Stretching zero-point energy of 1,3-dioxane

Consider the 8 bonds to hydrogen of 1,3-dioxane (SMILES C1COCOC1), leaving out all other motion: 1 is C–H (1.099 Å, a = 1.93 Å⁻¹); 2 is C–H (1.117 Å, a = 2.01 Å⁻¹); 3 and 4 are C–H (1.100 Å, a = 1.95 Å⁻¹); 5 and 6 are C–H (1.112 Å, a = 1.99 Å⁻¹); 7 is C–H (1.102 Å, a = 1.94 Å⁻¹); 8 is C–H (1.103 Å, a = 1.94 Å⁻¹). With Δrᵢ a bond's extension and aᵢ its Morse parameter, let xᵢ = aᵢΔrᵢ ∈ ℝ, pᵢ = −i∂/∂xᵢ and yᵢ = 1 − exp(−xᵢ). Wilson's kinetic matrix and B3LYP/def2-SVP force constants, rounded and without couplings under 0.4%, give symmetric matrices g and f. In cm⁻¹, H = p·gp + y·fy, with

p·gp = 67.5p₁² + 73.3p₂² + 68.9(p₃² + p₄²) + 71.8(p₅² + p₆²) + 68.2(p₇² + p₈²) − 3.7p₁p₂ − 3.3(p₃p₅ + p₄p₆ + p₇p₈),
y·fy = 36400y₁² + 29200y₂² + 35100(y₃² + y₄²) + 30900(y₅² + y₆²) + 35000y₇² + 34800y₈² + 670y₁y₂ + 580(y₃y₅ + y₄y₆) + 360y₇y₈.

Bound its lowest eigenvalue E. All claims are about this model, not about experiment.

Bounds, including any figure marked "at least", are rounded outwards (lower ones down, upper ones up); within lower bounds, ε and d·η/2 are rounded up, and the bonds' energies down. The percentages below come from the printed numbers.

Uncoupled, each bond would be a Morse oscillator with energy √(gᵢᵢfᵢᵢ) − gᵢᵢ/4, in all 1550.6071 + 1444.6719 + 2·1537.8924 + 2·1471.5533 + 1527.9419 + 1523.5213 = 12065.6336. Since |2gᵢⱼpᵢpⱼ| ≤ ε(gᵢᵢpᵢ² + gⱼⱼpⱼ²) for ε = |gᵢⱼ|/√(gᵢᵢgⱼⱼ), and likewise for f, paying for the cross terms leaves the shares (0.973, 0.973, 0.976, 0.976, 0.976, 0.976, 0.975, 0.975) of the gᵢᵢ and (0.989, 0.989, 0.991, 0.991, 0.991, 0.991, 0.994, 0.994) of the fᵢᵢ. So E ≥ 1521.22 + 1417.32 + 2·1512.6 + 2·1447.36 + 1504.34 + 1499.99 = 11862.79, and with one quantum in bond 2 the next level is at least 14590.45.

Completing a square with any vector field F(x) gives p·gp ≥ div F − F·g⁻¹F. Take F = N(y − η) for a matrix N with diagonal d, so that div F = Σdᵢ(1 − yᵢ), and put η = f⁻¹d/2. What remains is a quadratic form, and

E ≥ tr N − d·η/2 whenever f − Nᵀg⁻¹N ⪰ 0.

For N = diag(1555.1, 1450.6, 1543.8, 1543.8, 1478.1, 1478.1, 1530.1, 1525.7) that matrix has the pivots 548, 0.0164, 490, 490, 0.823, 0.823, 651, 2.72, and E ≥ 12105.3 − 136.25. The choice N = √(gf) makes the matrix vanish. Its trace is half the sum of the harmonic frequencies 2922.7, 2974.9, 2974.9, 3055.5, 3113.5, 3113.5, 3114.9, 3137.2, which before their rounding is at least 12203.652. It has d = (1567.24, 1462.74, 1554.92, 1554.92, 1489.30, 1489.30, 1544.83, 1540.40) and η = (0.0213, 0.0248, 0.0220, 0.0220, 0.0239, 0.0239, 0.0220, 0.0220), whose unrounded values give d·η/2 ≤ 138.467.

From above, take the product of exp(−bᵢ(1 − mᵢ)xᵢ + bᵢyᵢ), with b = (23.22, 19.96, 22.57, 22.57, 20.75, 20.75, 22.65, 22.59) and means ⟨y⟩ = m = (0.0213, 0.0248, 0.022, 0.022, 0.0239, 0.0239, 0.022, 0.022). Its energy is 5964.22 (kinetic) + 5963.88 (variances) + 138.67 (m·fm). Ritz's method multiplies it by polynomials in y. Each distance below is to the best opposite bound, 12065.199168 or 12065.199170, relative to the anharmonic correction 138.467.

method | bound | distance | time
N diagonal | ≥ 11969.05 | 69% | 30 ms
N on bonds that meet (16 entries) | ≥ 12065.185 | 0.010% | 30 ms
N full (64 entries) | ≥ 12065.185 | 0.010% | 9 ms
degree 0 (1 function) | ≤ 12066.8 | 1.2% | 50 ms
degree 2 (45 functions) | ≤ 12065.224 | 0.018% | 50 ms
degree 4 (495 functions) | ≤ 12065.199200 | 2.3×10⁻⁵% | 70 ms
degree 6 (3003 functions) | ≤ 12065.199170 | 1.4×10⁻⁶% | 200 ms

Temple's inequality, with the variance 0.002243 at degree 6 and the next level's bound 14590.45, gives E ≥ 12065.199168. That beats the full N. So 12065.199168 ≤ E ≤ 12065.199170 for 1,3-dioxane, and the uncoupled value is too high by at least 0.43.

Forcing some entries of N to zero, and maximizing its trace again, shows what the 5 kinds of pair with the largest |NᵢⱼNⱼᵢ| are worth; the loss is the fall in the lower bound. Couplings are relative to the geometric mean of the diagonal, and the correlation of the y's is the Ritz state's.

pairs | bonds | in g | in f | correlation | loss
(7,8) | C–H, C–H | −0.024 | 0.005 | −0.015 | 29
(1,2) | C–H, C–H | −0.026 | 0.010 | −0.018 | 24
(3,5) (4,6) | C–H, C–H | −0.023 | 0.009 | −0.016 | 44
(1,3) (1,4) | C–H, C–H | 0 | 0 | −1×10⁻¹¹ | <0.3
(1,5) (1,6) | C–H, C–H | 0 | 0 | −1×10⁻¹¹ | <0.3

For other masses, recalculate the full N, and the Ritz value at degree 6 with b and m adapted to the new g. A deuteron on bond 1 makes g₁₁ = 36.37 and 11655.809 ≤ E ≤ 11655.823. A deuteron on bond 2 makes g₂₂ = 39.54 and 11684.873 ≤ E ≤ 11684.887. A deuteron on bond 3 makes g₃₃ = 37.12 and 11659.244 ≤ E ≤ 11659.258. A deuteron on bond 5 makes g₅₅ = 38.71 and 11677.419 ≤ E ≤ 11677.433. A deuteron on bond 7 makes g₇₇ = 36.75 and 11661.999 ≤ E ≤ 11662.013. A deuteron on bond 8 makes g₈₈ = 36.75 and 11663.175 ≤ E ≤ 11663.189. In this model deuterium therefore prefers bond 1 (C–H), by at least 3.4 cm⁻¹.

Gaps and ratios use the printed bounds unless stated. Intermediate decimals and uncertified values are each rounded from full precision. The final lower bound is from Temple's inequality.